Density-matrix conditions for o-xylylene in the Pariser–Parr–Pople model

The molecule is C₈H₈, with the SMILES C=C1C=CC=CC1=C. Its eight carbons, numbered in that order, have one π orbital each, and the eight bonds are 1–2–…–8 and 2–7. The Hamiltonian is H = −Σ tᵢⱼhᵢⱼ + U Σ nᵢ↑nᵢ↓ + Σ Vᵢⱼ(nᵢ − 1)(nⱼ − 1), where hᵢⱼ = Σσ (c†ᵢσ cⱼσ + h.c.) hops along a bond. The hopping tᵢⱼ is 2.2 eV on 2–3, 2–7, 4–5 and 6–7, and 2.6 eV on the other bonds, with U = 8 eV. The geometry is idealized as flat, with bonds of 1.4 Å, regular rings and radial bonds from the rings. The last sum has each pair of atoms once. At r Å apart, Vᵢⱼ is the screened form U/(2√(1 + 0.6117r²)) rounded to 0.01 eV, which at the shortest distances gives 2.70 eV at 1.40 Å, 1.87 eV at 2.42 Å and 1.66 eV at 2.80 Å.

We bound E₀, the lowest energy of this finite lattice model with eight π electrons and any spin, by minimizing ⟨H⟩ under conditions that every two-electron density matrix obeys. The dual solutions are verified in interval arithmetic.

Bounds are rounded outwards (lower ones down, upper ones up). Gaps, gains and their percentages come from the printed numbers.

The Hückel levels are ±5.174, ±3.144, ±2.974 and ±0.944 eV, so eight free electrons close a shell below a gap of 1.888 eV. The best determinant found, which breaks spin symmetry with |n↑ − n↓| up to 0.63, gives E₀ ≤ −13.964 eV and a Lanczos vector of spin 0 over 4900 determinants gives E₀ ≤ −15.662 eV, a correlation energy of 1.698 eV.

Averaged over spin rotations and the symmetry (1↔8, 2↔7, 3↔6, 4↔5), the one- and two-electron density matrices have 580 distinct entries, which fix ⟨H⟩ and are tied by ⟨Σnᵢ⟩ = 8 and ⟨c†c(Σnᵢ − 8)⟩ = 0. Condition D asks for ⟨A†A⟩ ≥ 0 for every combination A of products cc, which gives blocks of 36 singlet and 28 triplet pairs. Alone, it lets all 28 electron pairs take the ground state of two electrons with the one-body terms divided by 7, after the products of charges are expanded. That energy is at least −3.5504 eV for a singlet and −3.4546 eV for a triplet, so E₀ ≥ 54.5 + 28×(−3.5504) = −44.9112 eV. This puts 5.48 electrons in one orbital.

Q does the same for c†c†, and G for c†c less a constant, with 64 charge and 64 spin operators. T1 and T2 ask for ⟨A†A + AA†⟩ ≥ 0 with A made of ccc or of c†cc, in which three-electron terms cancel; T2 has 512 spin-½ and 224 spin-3/2 operators. Symmetry splits the blocks further.

conditions | largest block | seconds | E₀ ≥ | gap/correlation energy
DQ | 20 | 0.6 | −17.392 | 102%
DG | 32 | 1.4 | −15.994 | 20%
DQG | 32 | 1.7 | −15.913 | 15%
DQG + T1 | 84 | 5.4 | −15.736 | 4.4%
DQG + T2 terms within a bond | 32 | 1.9 | −15.913 | 15%
DQG + T2 terms on any two atoms | 88 | 3.0 | −15.798 | 8.0%
DQG + T1 + T2 | 256 | 46 | −15.696 | 2.0%

The optima found violate the missing conditions by these lowest eigenvalues, for A with a unit vector of coefficients over distinct products of spin orbitals.

optimum | Q (singlet, triplet) | G (charge, spin) | T1 (spin ½, 3/2) | T2 (spin ½, 3/2)
D | −2.5, −2.5 | −8.5, −16 | −3.0, −3.0 | −16, −16
DQ | imposed | −0.31, −0.26 | −0.10, −0.057 | −0.37, −0.26
DG | −0.036, −0.0085 | imposed | −0.039, −0.016 | −0.052, −0.025
DQG | imposed | imposed | −0.021, −0.011 | −0.027, −0.018
DQG + T1 | imposed | imposed | imposed | −0.0030, −0.0028

A most violated T2 operator at the DQG optimum has 1%, 37% and 62% of its weight on one, two and three atoms. Of the 0.217 eV that T1 and T2 gain together, T1 alone brings 82% and T2 within bonds 0%. Taking one block out of DQG lowers its unrounded bound (in eV) by 0.746 for G's charge block, 0.387 for G's spin block, 0.066 for D's singlets, 0.066 for Q's singlets, 0.002 for D's triplets and 0.002 for Q's triplets. Some of the uncertified optimal moments compare with the symmetry-averaged trial state's as follows.

moment | DQ | DQG | all five | trial state
⟨n₁↑n₁↓⟩ | 0.110 | 0.123 | 0.130 | 0.132
⟨n₂↑n₂↓⟩ | 0.121 | 0.161 | 0.172 | 0.173
⟨n₃↑n₃↓⟩ | 0.117 | 0.150 | 0.157 | 0.159
⟨n₄↑n₄↓⟩ | 0.119 | 0.153 | 0.160 | 0.161
⟨h₁₂⟩ | 1.570 | 1.472 | 1.518 | 1.532
⟨h₂₃⟩ | 0.733 | 0.773 | 0.731 | 0.717
⟨h₂₇⟩ | 0.656 | 0.690 | 0.676 | 0.668
⟨h₃₄⟩ | 1.591 | 1.507 | 1.548 | 1.562
⟨h₄₅⟩ | 0.773 | 0.838 | 0.798 | 0.783
⟨S₁·S₂⟩ | −0.588 | −0.399 | −0.401 | −0.405
⟨S₂·S₃⟩ | −0.172 | −0.126 | −0.099 | −0.091
⟨S₂·S₇⟩ | −0.138 | −0.090 | −0.084 | −0.080
⟨S₃·S₄⟩ | −0.592 | −0.394 | −0.402 | −0.406
natural occupation 3 | 1.925 | 1.905 | 1.909 | 1.910
natural occupation 4 | 1.899 | 1.736 | 1.773 | 1.788
natural occupation 5 | 0.101 | 0.264 | 0.227 | 0.212
natural occupation 6 | 0.075 | 0.095 | 0.091 | 0.090

As the electron number N varies, the first three rungs give these lower bounds.

N | best determinant | trial spin | E₀ ≤ | DQ | DG | DQG | last gap/correlation energy
6 | −14.825 | 0 | −16.158 | −17.672 | −16.476 | −16.393 | 18%
7 | −15.796 | 1/2 | −17.154 | −19.056 | −17.782 | −17.630 | 35%
8 | −13.964 | 0 | −15.662 | −17.392 | −15.994 | −15.913 | 15%
9 | −7.796 | 1/2 | −9.154 | −11.056 | −10.178 | −9.630 | 35%
10 | 1.175 | 0 | −0.158 | −1.672 | −1.222 | −0.393 | 18%